# Second-order perturbation theory made rigorous with dressed annihilators: one N–N σ bond and two lone pairs of the molecule C=C(N)N(C)N

The molecule C₃H₉N₃ (SMILES C=C(N)N(C)N, with its heavy atoms numbered from the left). Bond lengths in Å: N4–N6 1.41. We keep 6 electrons in 4 localized RHF/6-31G orbitals, and freeze the other 42. Filled in the mean field: 1 = σ(N4–N6), 2 = sp(N6), 3 = sp(N4). Empty: 4 = σ*(N4–N6).

H = Σ h_pq E_pq + ½ Σ (pq|rs) (E_pq E_rs − δ_qr E_ps), where E_pq = a†_p↑ a_q↑ + a†_p↓ a_q↓. It is defined by these rounded integrals, in units of 10 millihartree, with h_pq = h_qp and (pq|rs) = (qp|rs) = (rs|pq). Any others are zero.
h11 = −360, h22 = −278, h33 = −274, h44 = −268, h12 = −14, h13 = −11, h14 = −2, h23 = −1, h24 = 12, h34 = −7
(11|11) = 74, (11|22) = 50, (11|33) = 51, (11|44) = 70, (22|22) = 73, (22|33) = 30, (22|44) = 53, (33|33) = 67, (33|44) = 52, (44|44) = 72
(12|12) = 3, (13|13) = 3, (14|14) = 19, (24|24) = 3, (34|34) = 3
(11|12) = 2, (11|13) = 1, (11|14) = 2, (11|24) = −3, (11|34) = 2, (22|12) = 3, (22|13) = 1, (22|14) = −14, (22|24) = −1, (22|34) = 1, (33|13) = 3, (33|14) = 14, (33|24) = −2, (33|34) = 2, (44|12) = 1, (44|13) = 1, (44|24) = −3, (44|34) = 2
(12|14) = −1, (12|24) = −3, (13|14) = 1, (13|34) = 3, (14|24) = −1

Proved bounds are rounded outwards, and the gaps between them come from the printed numbers. Means, estimates and other approximate numbers below are rounded one at a time, so a list of them can miss its exact total in the last digit, and one that shows as zero may just be small.

The aim is to bound the lowest energy E of 6 electrons from below. The plan, which follows Hastings, is to square operators that annihilate the ground state to first order in the repulsion. Write E12 for E_pq with p = 1 and q = 2, n1 = E11, T12 = E12 + E21, a1 = a_1↑ and |A|² = A†A.

## Normal order about the mean field

The mean-field determinant Φ = |2220⟩ has the energy −1098, which is worked out below. Let i and j run over its filled orbitals and a and b over its empty ones, and count holes and excited electrons by x1 = 2 − n1, x2 = 2 − n2, x3 = 2 − n3 and x4 = n4. Then
H = −1098 + F + V + V† + W,
where V = ½ Σ (ia|jb) E_ai E_bj excites two electrons:
V = 9.5 E41² − E41E42 + 1.5 E42² + 1.5 E43²
W is the rest of the repulsion, written with operators X_pq (p ≤ q) that give zero on Φ: the de-excitations E_ia, the T_ij and T_ab, and δn_p, which is n_p less its value in Φ. It is Σ (pq|rs) X_pq† X_rs, with a factor ½ on each term in which neither X is a de-excitation. That leaves a one-electron operator F. It is the Fock operator, measured from Φ,
90 x1 + 48 x2 + 48 x3 + 57 x4 − 9 T12 − 5 T13 − T23 + 2 T24
less the self-repulsion that W gives to a single hole or excited electron, which is ½ Σ_k (ik|kj) or ½ Σ_c (ac|cb), summed over the orbitals on its own side:
F = 50 x1 + 10 x2 + 13 x3 + 21 x4 − 6.5 T12 − 3 T13 − T23 + 2 T24

## A trial state

H is small enough to diagonalize numerically, so we use the ground state and its energy to choose a short trial state, allowing up to seven configurations and 26 determinants in all. For an upper bound, mix these configurations, where |2↑2↓⟩ means a†_1↑ a†_1↓ a†_2↑ a†_3↑ a†_3↓ a†_4↓ acting on the vacuum, and so on:
φ1 = |2220⟩
φ2 = |0222⟩
φ3 = |2↑2↓⟩ − |2↓2↑⟩
φ4 = |↑↓22⟩ − |↓↑22⟩
φ5 = |2022⟩
φ6 = |2202⟩
The determinant |2220⟩ has the energy −2·360 − 2·278 − 2·274 + 74 + 73 + 67 + 4·50 + 4·51 + 4·30 − 2·3 − 2·3 = −1098. By the Slater–Condon rules, the lower triangle of ⟨φi|H + 1098|φj⟩ is
φ1: 0
φ2: 19, 198
φ3: 4, 2, 116
φ4: 2, −16, −34, 306
φ5: 3, 3, 0, −18, 149
φ6: 3, 3, 0, 0, 0, 147
Take ψ = 50 φ1 − 5 φ2 − 2 φ3 − φ4 − φ5 − φ6. Then ⟨ψ|H + 1098|ψ⟩ = −5316 and ⟨ψ|ψ⟩ = 2537, so E ≤ −1098 − 5316/2537 ≤ −1100.09.

For comparison, second-order perturbation theory lowers the energy by Σ (ia|jb)(2 (ia|jb) − (ib|ja))/(ε_a + ε_b − ε_i − ε_j). With the diagonal of the Fock matrix as ε, and one term for each set of orbitals, that is 361/294 + 2/252 + 9/210 + 9/210 ≈ 1.32. It is an estimate, and not a bound in either direction.

## Dropping the rest of the repulsion

W gives zero on Φ, so dropping it costs nothing at first order. But it has to be nonnegative, and the factor ½, or the rounding of the integrals, can spoil that. Here T12² has the coefficient 1.5, |E24|² has 3 and each of their cross terms −3, whose square is more than the product. Add a little of some |X|², and pay for that out of F, using |E_ia|² ≤ x_i + x_a, δn_p² ≤ 2 x_p, and T_pq² ≤ 2 x_p + 2 x_q for two filled or two empty orbitals. Where W has some to spare, it can give to F instead, because an integer q has q² ≥ ±q. We tune these amounts numerically for the best bound, together with the weights of the squares in the next section.

Since the δn add up to zero, δn4 can be eliminated, and an exact Cholesky factorization of the coefficients then shows that
W + 0.6 δn2² + 5.8 δn3² + 1.6 T12² + 2 T13² + 1.3|E24|² + |E34|² − 0.2 δn4² − 5.4(δn1 + δn4)² ≥ 0.
Use (δn1 + δn4)² ≥ −x1 + x4. The terms after W are at most 12.6 x1 + 5.7 x2 + 16.6 x3 − 3.3 x4, which comes out of F.

## Dressing the annihilators

To first order the ground state is (1 − ½ Σ t_iajb E_ai E_bj) Φ, for some amplitudes t. To that order it is annihilated by a_a + θ_a and by a_i† + θ_i, where
θ_a = Σ t_iajb a_i E_bj (summed over i, j, b) and θ_i = −Σ t_iajb a_a† E_bj (summed over a, j, b).
Square each of these with a weight w_p, and add its partner w_p |θ_p†|², and the same for spin down. The squares contain w_p x_p, which comes out of F. Their cross terms add up to exactly V + V† if
t_iajb = (ia|jb)/(w_i + w_a + w_j + w_b).
What remains is the anticommutator w_p (θ†θ + θθ†), in which the partner has cancelled the terms with six fermion operators. To bound it, expand θ = Σ c_m m, where each m is a different product of three operators that create holes or excited electrons. Each m†m + mm† is at most 1. If m and m′ have no factor in common, m† anticommutes with m′. If they share one or two factors, their cross terms are at most ½ |c c′| or |c c′| times the number of holes and excited electrons in the spin orbitals that they don't share.

The constants add up to the second-order formula with w_a in place of ε_a and −w_i in place of ε_i, so the weights should be as large as F allows. Its coefficients of x, after paying for W, are (37.4, 4.3, −3.6, 24.3). There are as many holes as excited electrons, so a chemical potential can move any amount from one side to the other. Only the sums w_i + w_a matter, and the tightest limit is about w3 + w4 ≤ 20.7. It can be worth exceeding a limit, but then the leftover one-electron operator goes negative, and that is paid for below. To avoid that, some must also be kept back for the cross terms, and a term b T_pq between two filled or two empty orbitals needs the amounts kept back from them to have a product of about b² or more. We alternate between tuning and adjusting what is kept back for the cross terms, and stop after three adjustments. Tuning the weights numerically, together with the changes to W, gives
w1 = 49, w2 = 4.7, w3 = 11, w4 = 4.7
The second-order formula then gives 361/107.4 + 2/63.1 + 9/18.8 + 9/31.4 ≈ 4.16.
With Σ for the sum over the two spins, and rounding up,
θ1 = −(19/107.4) a4†E41 + (1/63.1) a4†E42
49 Σ (θ1†θ1 + θ1θ1†) ≤ 3.1 + 0.14 x1 + 0.14 x2
θ2 = (1/63.1) a4†E41 − (3/18.8) a4†E42
4.7 Σ (θ2†θ2 + θ2θ2†) ≤ 0.25 + 0.02 x1 + 0.02 x2
θ3 = −(3/31.4) a4†E43
11 Σ (θ3†θ3 + θ3θ3†) ≤ 0.21
θ4 = (19/107.4) a1E41 − (1/63.1) a1E42 − (1/63.1) a2E41 + (3/18.8) a2E42 + (3/31.4) a3E43
4.7 Σ (θ4†θ4 + θ4θ4†) ≤ 0.63 + 0.28 x1 + 0.27 x2 + 0.17 x3

Subtracting all this leaves the one-electron operator
−12.04 x1 − 0.83 x2 − 14.77 x3 + 19.6 x4 − 6.5 T12 − 3 T13 − T23 + 2 T24
It is zero in Φ. Filling the lowest eigenvectors of its matrix, with their eigenvalues bounded in exact arithmetic, shows that it is never below −0.61. Hence
E ≥ −1098 − 3.1 − 0.25 − 0.21 − 0.63 − 0.61 = −1102.8

The lower bound is at most 2.71 below the upper bound. Evaluating each nonnegative part in ψ shows where that slack lies.

| part | slack |
| --- | --- |
| the squares of the dressed operators | 1.20 |
| their partners | 0.04 |
| the bounds on the anticommutators | 0.06 |
| the dropped W, and the bounds on the terms added to it | 0.92 |
| the leftover one-electron operator | 0.49 |

We also tried keeping parts of |E14|² and |E24|² back from W and dressing them too, but tuning showed that little or nothing is worth keeping, so we stay with the simpler proof. For such a try we roughly estimate each de-excitation's gain, and take up to four, in the order of their orbitals, from those whose estimates are over 8% of the largest.

## Result

So −1102.80 ≤ E ≤ −1100.09 is proved for this Hamiltonian. The window is 2.71 wide (about 27 millihartree), against the 2.09 by which the upper bound lies below the mean-field determinant. Diagonalizing in floating point gives E ≈ −1100.11, which isn't part of the proof.

# The same method for 8 electrons in 6 orbitals of oxaziridine

Oxaziridine (CH₃NO, SMILES C1NO1). Bond lengths in Å: C–N 1.41; C–H4 1.09. We keep 8 electrons in 6 localized RHF/6-31G* orbitals, and freeze the other 16. Filled in the mean field: 1 = sp(O), 2 = σ(C–N), 3 = σ(C–H4), 4 = sp(N). Empty: 5 = σ*(C–N), 6 = σ*(C–H4). Only the repulsion integrals that round to at least 10 millihartree in size are kept, and the mean field of the others is included in h.

H = Σ h_pq E_pq + ½ Σ (pq|rs) (E_pq E_rs − δ_qr E_ps), where E_pq = a†_p↑ a_q↑ + a†_p↓ a_q↓. It is defined by these rounded integrals, in units of 5 millihartree, with h_pq = h_qp and (pq|rs) = (qp|rs) = (rs|pq). Any others are zero.
h11 = −698, h22 = −784, h33 = −651, h44 = −691, h55 = −600, h66 = −469, h12 = 13, h13 = 3, h14 = −1, h23 = −23, h24 = −39, h25 = 29, h26 = −7, h34 = −7, h35 = −23, h36 = −62, h45 = 21, h46 = 1, h56 = −12
(11|11) = 175, (11|22) = 61, (11|33) = 51, (11|44) = 57, (11|55) = 61, (11|66) = 52, (22|22) = 147, (22|33) = 79, (22|44) = 103, (22|55) = 130, (22|66) = 79, (33|33) = 143, (33|44) = 53, (33|55) = 86, (33|66) = 129, (44|44) = 155, (44|55) = 99, (44|66) = 53, (55|55) = 127, (55|66) = 86, (66|66) = 128
(23|23) = 3, (24|24) = 7, (25|25) = 33, (26|26) = 3, (35|35) = 5, (36|36) = 31, (45|45) = 7, (56|56) = 5
(11|12) = 3, (11|36) = 7, (11|56) = −2, (22|12) = −5, (22|23) = 3, (22|24) = 6, (22|25) = −10, (22|34) = 2, (22|35) = 7, (22|36) = 18, (22|45) = −9, (22|56) = 3, (33|13) = −2, (33|23) = 2, (33|24) = 2, (33|25) = 19, (33|26) = 4, (33|34) = −3, (33|36) = 2, (33|45) = −5, (33|46) = 3, (33|56) = 2, (44|12) = −2, (44|24) = 6, (44|25) = −30, (44|35) = 5, (44|36) = 6, (44|45) = 2, (44|46) = −6, (44|56) = 3, (55|12) = −4, (55|23) = 2, (55|24) = 3, (55|25) = −3, (55|35) = 5, (55|36) = 21, (55|45) = −6, (66|13) = −2, (66|23) = 2, (66|25) = 19, (66|26) = 3, (66|34) = −2, (66|45) = −5, (66|46) = 3
(23|25) = 2, (23|26) = 2, (23|35) = 3, (23|36) = 2, (23|56) = 3, (24|25) = −4, (24|45) = −6, (25|26) = 2, (25|36) = 8, (25|45) = −2, (25|46) = 2, (26|35) = 3, (26|56) = 3, (35|56) = 4, (36|45) = −2

The aim is to bound the lowest energy E of 8 electrons from below.

## Normal order about the mean field

The mean-field determinant Φ = |222200⟩ has the energy −3432, which is worked out below. Let i and j run over its filled orbitals and a and b over its empty ones, and count holes and excited electrons by x1 = 2 − n1, x2 = 2 − n2, x3 = 2 − n3, x4 = 2 − n4, x5 = n5 and x6 = n6. Then
H = −3432 + F + V + V† + W,
where V = ½ Σ (ia|jb) E_ai E_bj excites two electrons:
V = 16.5 E52² + 2 E52E62 + 8 E52E63 − 2 E52E54 + 2 E52E64 + 1.5 E62² + 3 E62E53 + 2.5 E53² + 15.5 E63² − 2 E63E54 + 3.5 E54²
W is the rest of the repulsion, written with operators X_pq (p ≤ q) that give zero on Φ: the de-excitations E_ia, the T_ij and T_ab, and δn_p, which is n_p less its value in Φ. That leaves a one-electron operator F. It is the Fock operator, measured from Φ,
185 x1 + 161 x2 + 145 x3 + 117 x4 + 107 x5 + 123 x6 + 7 T12 + T13 − T14 − 18 T23 − 23 T24 − T26 − 6 T34 − T35 − T45 + T46 − 2 T56
less the self-repulsion that W gives to a single hole or excited electron, which is ½ Σ_k (ik|kj) or ½ Σ_c (ac|cb), summed over the orbitals on its own side:
F = 97.5 x1 + 82.5 x2 + 72 x3 + 36 x4 + 41 x5 + 56.5 x6 + 6 T12 − T14 − 15.5 T23 − 17 T24 − T26 − 7.5 T34 − T35 − T45 + T46 − 2 T56

## A trial state

H is small enough to diagonalize numerically, so we use the ground state and its energy to choose a short trial state, allowing up to seven configurations and 26 determinants in all. For an upper bound, mix these configurations, where |2↑2↓20⟩ means a†_1↑ a†_1↓ a†_2↑ a†_3↑ a†_3↓ a†_4↓ a†_5↑ a†_5↓ acting on the vacuum, and so on:
φ1 = |222200⟩
φ2 = |202220⟩
φ3 = |220202⟩
φ4 = |2↑↑2↓↓⟩ + |2↑↓2↑↓⟩ − 2|2↑↓2↓↑⟩ − 2|2↓↑2↑↓⟩ + |2↓↑2↓↑⟩ + |2↓↓2↑↑⟩
φ5 = |222020⟩
φ6 = |2↑2↓20⟩ − |2↓2↑20⟩
φ7 = |200222⟩
The determinant |222200⟩ has the energy −2·698 − 2·784 − 2·651 − 2·691 + 175 + 147 + 143 + 155 + 4·61 + 4·51 + 4·57 + 4·79 + 4·103 + 4·53 − 2·3 − 2·7 = −3432. By the Slater–Condon rules, the lower triangle of ⟨φi|H + 3432|φj⟩ is
φ1: 0
φ2: 33, 356
φ3: 31, 0, 353
φ4: −48, −30, −30, 4524
φ5: 7, 7, 0, 0, 348
φ6: 4, −42, 0, −12, −42, 622
φ7: 0, 31, 33, −48, 0, 0, 709
Take ψ = 100 φ1 − 9 φ2 − 9 φ3 + φ4 − 2 φ5 − φ6 + φ7. Then ⟨ψ|H + 3432|ψ⟩ = −64540 and ⟨ψ|ψ⟩ = 10181, so E ≤ −3432 − 64540/10181 ≤ −3438.33.

For comparison, second-order perturbation theory lowers the energy by Σ (ia|jb)(2 (ia|jb) − (ib|ja))/(ε_a + ε_b − ε_i − ε_j). With the diagonal of the Fock matrix as ε, and one term for each set of orbitals, that is 1089/536 + 8/552 + 196/536 + 8/492 + 16/508 + 9/568 + 25/504 + 16/492 + 961/536 + 49/448 ≈ 4.46.

## Dropping the rest of the repulsion

W gives zero on Φ, so dropping it costs nothing at first order. But it has to be nonnegative, and the factor ½, or the rounding of the integrals, can spoil that. Here T24² has the coefficient 3.5, |E45|² has 7 and each of their cross terms −6, whose square is more than the product. Add a little of some |X|², and pay for that out of F, using |E_ia|² ≤ x_i + x_a, δn_p² ≤ 2 x_p, and T_pq² ≤ 2 x_p + 2 x_q for two filled or two empty orbitals. Where W has some to spare, it can give to F instead, because an integer q has q² ≥ ±q.

Since the δn add up to zero, δn6 can be eliminated, and an exact Cholesky factorization of the coefficients then shows that
W + 9 δn1² + 1.2 δn6² + 2.4 T12² + 1.5 T13² + 0.3 T23² + 2.9 T24² + 6.8|E25|² + 2.6|E26|² + 1.9 T34² + 6.3|E35|² + 4.1|E36|² + 3|E45|² + 4.7|E46|² + 0.5 T56² − 3.6 δn3² − 1.8 δn4² ≥ 0.
The terms after W are at most 25.8 x1 + 20.6 x2 + 14.2 x3 + 15.5 x4 + 17.1 x5 + 14.8 x6, which comes out of F.

## Dressing the annihilators

The constants add up to the second-order formula with w_a in place of ε_a and −w_i in place of ε_i, so the weights should be as large as F allows. Its coefficients of x, after paying for W, are (71.7, 61.9, 57.8, 20.5, 23.9, 41.7). Only the sums w_i + w_a matter, and the tightest limit is about w4 + w5 ≤ 44.4. It can be worth exceeding a limit, but then the leftover one-electron operator goes negative, and that is paid for below. Tuning the weights numerically, together with the changes to W, gives
w1 = 0, w2 = 53, w3 = 55, w4 = 16, w5 = 0.1, w6 = 17
The second-order formula then gives 1089/106.2 + 8/123.1 + 196/125.1 + 8/69.2 + 16/86.1 + 9/140 + 25/110.2 + 16/88.1 + 961/144 + 49/32.2 ≈ 20.86.
With Σ for the sum over the two spins, and rounding up,
θ2 = −(33/106.2) a5†E52 − (2/123.1) a5†E62 − (8/125.1) a5†E63 + (2/69.2) a5†E54 − (2/86.1) a5†E64 − (2/123.1) a6†E52 − (3/140) a6†E62 − (3/125.1) a6†E53
53 Σ (θ2†θ2 + θ2θ2†) ≤ 11.21 + 2.19 x2 + 1.73 x3 + 1.32 x4 + 2.87 x5 + 3.08 x6
θ3 = −(3/125.1) a5†E62 − (5/110.2) a5†E53 − (8/125.1) a6†E52 − (31/144) a6†E63 + (2/88.1) a6†E54
55 Σ (θ3†θ3 + θ3θ3†) ≤ 6.13 + 1.32 x2 + 1.25 x3 + 0.57 x4 + 2.17 x5 + 1.95 x6
θ4 = (2/69.2) a5†E52 + (2/88.1) a5†E63 − (7/32.2) a5†E54 − (2/86.1) a6†E52
16 Σ (θ4†θ4 + θ4θ4†) ≤ 1.61 + 0.23 x2 + 0.12 x3 + 0.27 x4 + 0.21 x5 + 0.21 x6
θ5 = (33/106.2) a2E52 + (2/123.1) a2E62 + (8/125.1) a2E63 − (2/69.2) a2E54 + (2/86.1) a2E64 + (3/125.1) a3E62 + (5/110.2) a3E53 − (2/69.2) a4E52 − (2/88.1) a4E63 + (7/32.2) a4E54
0.1 Σ (θ5†θ5 + θ5θ5†) ≤ 0.04 + 0.02 x2 + 0.01 x3 + 0.02 x4 + 0.01 x5 + 0.01 x6
θ6 = (2/123.1) a2E52 + (3/140) a2E62 + (3/125.1) a2E53 + (8/125.1) a3E52 + (31/144) a3E63 − (2/88.1) a3E54 + (2/86.1) a4E52
17 Σ (θ6†θ6 + θ6θ6†) ≤ 1.89 + 0.57 x2 + 0.58 x3 + 0.24 x4 + 0.51 x5 + 0.36 x6

Subtracting all this leaves the one-electron operator
71.7 x1 + 4.57 x2 − 0.89 x3 + 2.08 x4 + 18.03 x5 + 19.09 x6 + 6 T12 − T14 − 15.5 T23 − 17 T24 − T26 − 7.5 T34 − T35 − T45 + T46 − 2 T56
It is zero in Φ. Filling the lowest eigenvectors of its matrix, with their eigenvalues bounded in exact arithmetic, shows that it is never below −1.27. Hence
E ≥ −3432 − 11.21 − 6.13 − 1.61 − 0.04 − 1.89 − 1.27 = −3454.15

The lower bound is at most 15.82 below the upper bound.

| part | slack |
| --- | --- |
| the squares of the dressed operators | 10.11 |
| their partners | 0.16 |
| the bounds on the anticommutators | 0.40 |
| the dropped W, and the bounds on the terms added to it | 3.20 |
| the leftover one-electron operator | 1.93 |
| rounding of the total and of the rows above | 0.02 |

We also tried keeping parts of |E25|², |E36|² and |E45|² back from W and dressing them too, but tuning showed that little or nothing is worth keeping, so we stay with the simpler proof.

## Result

So −3454.15 ≤ E ≤ −3438.33 is proved for this Hamiltonian. The window is 15.82 wide (about 79 millihartree), against the 6.33 by which the upper bound lies below the mean-field determinant. Diagonalizing in floating point gives E ≈ −3438.57, which isn't part of the proof.